A one-dimensional complex A₂BC with contact forces

The real line holds two bosons A of mass 1 and charge −1, one particle B of mass 4 and charge −1 and one particle C of mass 2 and charge 2. H = Σpᵢ²/2mᵢ + Σgᵢⱼδ(xᵢ − xⱼ) over six pairs (ħ = 1), with the charges' products g(AA) = 1, g(AB) = 1, g(AC) = −2 and g(BC) = −2. Is A₂BC stable, and where is the bottom E of its spectrum?

Decimal bounds are rounded outwards (lower ones down, upper ones up). Percentages come from the printed bounds.

A pair of reduced mass μ has the cusp exp(−κ|x|), with κ = −μg: κ(AA) = −1 × 1/2 = −1/2, κ(AB) = −1 × 4/5 = −4/5, κ(AC) = 2 × 2/3 = 4/3 and κ(BC) = 2 × 4/3 = 8/3. So AC is bound at −½ × 4/3 × 2 = −4/3 and BC is bound at −½ × 8/3 × 2 = −8/3.

Hall–Post: the internal kinetic energy is the sum of the pairs' relative ones with weights (mᵢ + mⱼ)/8, and each weight divides that pair's energy. Dropping the AA and AB repulsion leaves E ≥ −2 × (4/3)/(3/8) − (8/3)/(3/4) = −32/3 ≥ −10.6667.

Barta: E is at least the least Hψ/ψ of any positive ψ. The product ψ of the six cusps cancels every δ, and decays in each gap at the rate a = Σκ of the pairs spanning it. With vᵢ = −∂ᵢ ln ψ/mᵢ, the six orderings up to reflection have
ordering | a | v | Hψ/ψ = −Σ½mv² | probability
AABC | 1/30, 16/15, 16/3 | −1/30, −31/30, −16/15, 8/3 | −1/1800 − 961/1800 − 512/225 − 64/9 = −8929/900 | 0.0140
AACB | 1/30, 16/15, 16/15 | −1/30, −31/30, 0, 4/15 | −1/1800 − 961/1800 − 32/225 = −203/300 | 0.0698
ABAC | 1/30, 27/10, 16/3 | −1/30, −2/3, −79/30, 8/3 | −1/1800 − 8/9 − 6241/1800 − 64/9 = −10321/900 | 0.0055
ABCA | 1/30, 27/10, 1/30 | −1/30, −2/3, 4/3, 1/30 | −1/1800 − 8/9 − 16/9 − 1/1800 = −2401/900 | 0.8829
ACAB | 1/30, 27/10, 16/15 | −1/30, −4/3, 49/30, 4/15 | −1/1800 − 16/9 − 2401/1800 − 32/225 = −2929/900 | 0.0276
BAAC | 16/15, 27/10, 16/3 | −4/15, −49/30, −79/30, 8/3 | −32/225 − 2401/1800 − 6241/1800 − 64/9 = −10849/900 | 0.0002
The least value, in BAAC, proves E ≥ −10849/900 ≥ −12.0545. The probabilities go as 1/Πa, and averaging with their unrounded values gives E ≤ −2.6963.

The v need not be a gradient. Squaring ∂ᵢ + mᵢvᵢ proves E ≥ −max Σ½mv² whenever the separation speeds of two neighbours, before and after their exchange, add up to at least −2g: −2 for AA, −2 for AB, 4 for AC and 4 for BC. The optimum rounds to this, with v reversed and negated in mirror images.
ordering | v | Σ½mv²
AABC | 0, −0.73, −0.68, 1.73 | 4.18415
AACB | −0.8, −1.8, −0.62, 0.97 | 4.2062
ABAC | 0, −0.13, −2.18, 1.33 | 4.1789
ABCA | −0.43, −0.87, 1.13, 1.62 | 4.19535
ACAB | −1.59, −0.9, 1.92, 0.36 | 4.17645
BAAC | 0, −0.9, −1.9, 1.41 | 4.1981
In ABCA, for instance, AB has −0.44 − 1.56 = −2 with BACA, BC has 2 + 2 = 4 with ACBA and CA has 0.49 + 3.51 = 4 with ABAC. Hence E ≥ −4.2062.

For an upper bound, let the rate in a gap depend freely on the two groups that it separates: a = 0.66 for A–ABC, 2.3 for B–A₂C, 4.3 for C–A₂B, 1.7 for A₂–BC and 3.2 for AB–AC.
ordering | probability, rounded to sum to 1 | v | Σ½mv² | contacts Σga
AABC | 0.1249 | −0.66, −1.04, −0.65, 2.15 | 6.226 | 0.66 + 1.7 − 8.6 = −6.24
AACB | 0.2335 | −0.66, −1.04, −0.3, 0.575 | 1.510 | 0.66 − 3.4 − 4.6 = −7.34
ABAC | 0.0664 | −0.66, −0.635, −1.1, 2.15 | 6.252 | 0.66 + 3.2 − 8.6 = −4.74
ABCA | 0.4322 | −0.66, −0.635, 1.27, 0.66 | 2.855 | 0.66 − 6.4 − 1.32 = −7.06
ACAB | 0.1240 | −0.66, −1.27, 0.9, 0.575 | 2.897 | −1.32 − 6.4 + 2.3 = −5.42
BAAC | 0.0190 | −0.575, −0.9, −1.1, 2.15 | 6.294 | 2.3 + 3.2 − 8.6 = −3.1
The unrounded entries give E ≤ −3.3323, and sums of 3, 8 and 24 such functions, with identical particles told apart and then symmetrized, give −3.4107, −3.5114 and −3.5473 (1.4 s).

Against E ≤ −3.5473, relative gaps are 201% for Hall–Post, 240% for Barta and 18% for the unrounded v, whose bound is −4.1899 (20 ms). Dropping the AA repulsion lowers that to −4.507. Dropping the AB repulsion lowers that to −5.243.

The same bound on the fragments gives thresholds of at least −3.5751 for A + ABC, −8/3 for A₂ + BC, at least −2.2500 for B + A₂C, −4/3 for AB + AC and 0 for C + A₂B. The upper bound is not below the value for A + ABC, so stability is left open.